Band minimum with Rashba spin–orbit coupling, in a rectangular lattice with plane group p2mm

A spin-½ particle in the infinite plane has H = p² + 0.8 p₁σy − 0.8 p₂σx + V, where p₁ and p₂ are the components of −i∇ along ∇x and across it (on the side of ∇y), and

V = −0.2 C₁ − 0.3 C₂
C₁ = cos y
C₂ = cos x cos y

The coordinates are the phases bᵢ·r of the cell's reciprocal basis, so ∇² = ∂x² + 0.5∂y², with energies in units of ħ²b₁²/2m. Reciprocal vectors G = (h, j) have integer entries, and |G|² = h² + 0.5j². Bound its least energy E₁ over all Bloch vectors.

Bounds are rounded outwards (lower ones down, upper ones up), and squared distances are rounded up. Percentages come from the printed numbers.

Term by term, V ≥ v = −(0.2×1 + 0.3×1) = −0.5. First bound E₀, the least energy of p² + V, whose eigenfunction is positive and so fully symmetric.

function | t = p² | mean square
f₁ = 1 | 0 | 1
f₂ = cos y | 0.5 | 1/2
f₃ = cos x | 1 | 1/2
f₄ = cos x cos y | 1.5 | 1/4
f₅ = cos 2y | 2 | 1/2
f₆ = cos x cos 2y | 3 | 1/4

C₁f₁ = f₂
C₂f₁ = f₄
Vf₁ = −0.2 f₂ − 0.3 f₄
C₁f₂ = (1/2) f₁ + (1/2) f₅
C₂f₂ = (1/2) f₃ + (1/2) f₆
Vf₂ = −0.1 f₁ − 0.15 f₃ − 0.1 f₅ − 0.15 f₆

Orthogonal to f₁ and f₂, p² + V ≥ t + v ≥ 1 − 0.5 = 0.5. So E = −0.061 is a lower bound if the Schur complement of p² + V − E on f₁ and f₂ is nonnegative. Each other function lowers that by at most the product of its couplings over t + v − E, which leaves [[a, b], [b, c]], with
a = 0.061 − 0.0225/1.061 ≥ 0.0397
c = 0.2805 − 0.01125/0.561 − 0.005/1.561 − 0.005625/2.561 ≥ 0.255
b = −0.1
As a > 0 and ac ≥ b², E₀ ≥ −0.061. From above, f₁ + u f₂ has energy (−0.2 u + 0.25 u²)/(1 + 0.5 u²), and u = 0.37 gives E₀ ≤ −0.037. More functions give −0.0545 ≤ E₀ ≤ −0.0544.

Without V the least energy is min [p² − 0.8 |p|] = −0.16, so E₁ ≥ −0.660. Multiplying the minimizing spinor plane wave by that eigenfunction gives E₁ ≤ E₀ − 0.16 ≤ −0.214. Completing squares, H = (p₁ + 0.4σy)² + (p₂ − 0.4σx)² − 0.32 + V. A gauge field, even a matrix one, can't bring the kinetic energy below that of the spinor's modulus, so this diamagnetic inequality gives E₁ ≥ E₀ − 0.32 ≥ −0.375. Or give a share s of p² to the spin terms and the rest to V, and add the two parts' least energies. These rows include the best of s = 0.1, 0.2, …, 0.9:

s | spin part ≥ | lattice part ≥ | E₁ ≥
0.5 | −0.320 | −0.106 | −0.426
0.7 | −0.229 | −0.160 | −0.389
0.9 | −0.178 | −0.284 | −0.462

V's symmetries, with the spin turned to match, and time reversal leave 1/4 of the zone, a quadrilateral with corners Γ = (0, 0), Y = (0, 1/2), X = (1/2, 0) and S = (1/2, 1/2). Keep 86 spinor waves, and use H ≥ p² − 0.8 |p| − 0.5 on the rest, with |p| ≥ |G| − max |k|, in a Schur complement at energy 0.4, to get a lower matrix. Cut the domain into cells, and let μ be the lower matrix's least eigenvalue at k, which is at most the lowest band there. For any point c, μ − |k − c|² is concave in k, so its least value at the corners bounds the whole cell. With rounded entries, eight triangles give E₁ ≥ −0.273:

corners | μ there | c | squared distance to c | least difference
Γ, Y, (1/4, 1/4) | −0.181, −0.222, −0.254 | (0.17, 0.33) | 0.084, 0.044, 0.010 | −0.266
Γ, (1/4, 0), (1/4, 1/4) | −0.181, −0.243, −0.254 | (0.25, 0.17) | 0.077, 0.015, 0.004 | −0.258
(1/4, 0), X, (1/4, 1/4) | −0.243, −0.239, −0.254 | (0.36, 0.15) | 0.024, 0.031, 0.018 | −0.272
(1/4, 1/4), Y, (1/4, 1/2) | −0.254, −0.222, −0.264 | (0.21, 0.42) | 0.017, 0.048, 0.005 | −0.271
(1/4, 1/4), (1/4, 1/2), (3/8, 3/8) | −0.254, −0.264, −0.260 | (0.29, 0.42) | 0.017, 0.005, 0.009 | −0.271
(1/4, 1/4), X, (1/2, 1/4) | −0.254, −0.239, −0.240 | (0.36, 0.15) | 0.018, 0.031, 0.025 | −0.272
(1/4, 1/4), (1/2, 1/4), S | −0.254, −0.240, −0.239 | (0.36, 0.36) | 0.019, 0.026, 0.030 | −0.273
(3/8, 3/8), (1/4, 1/2), S | −0.260, −0.264, −0.239 | (0.32, 0.49) | 0.010, 0.005, 0.033 | −0.272

Ritz's value at (19/64, 1/2), found by the bisection below, gives E₁ ≤ −0.264701. The slack is the distance to the best upper bound, as a share of E₀ − E₁ ≈ 0.210. Now bisect the worst cell repeatedly, each half keeping its parent's bound if that is better. Here the corner values and distances aren't rounded.

method | E₁ ≥ | slack | time
diamagnetic | −0.375 | 53% | –
sharing, s = 0.7 | −0.389 | 59% | –
two triangles | −0.308 | 21% | 13 ms
eight triangles | −0.2701 | 2.6% | 86 ms
30 triangles | −0.264756 | 0.026% | 0.3 s

So −0.264756 ≤ E₁ ≤ −0.264701. At Γ the band is at least −0.181, so the minimum isn't there. The spin terms gain between 1.31 and 1.32 times what they do without V. At other couplings:

spin–orbit terms times | E₀ − E₁ | without V | a near-best k
0.5 | [0.050, 0.051] | 0.040 | (0.19, 0)
1 | [0.210, 0.211] | 0.160 | (0.30, 0.50)
1.5 | [0.442, 0.443] | 0.360 | (0.50, 0.38)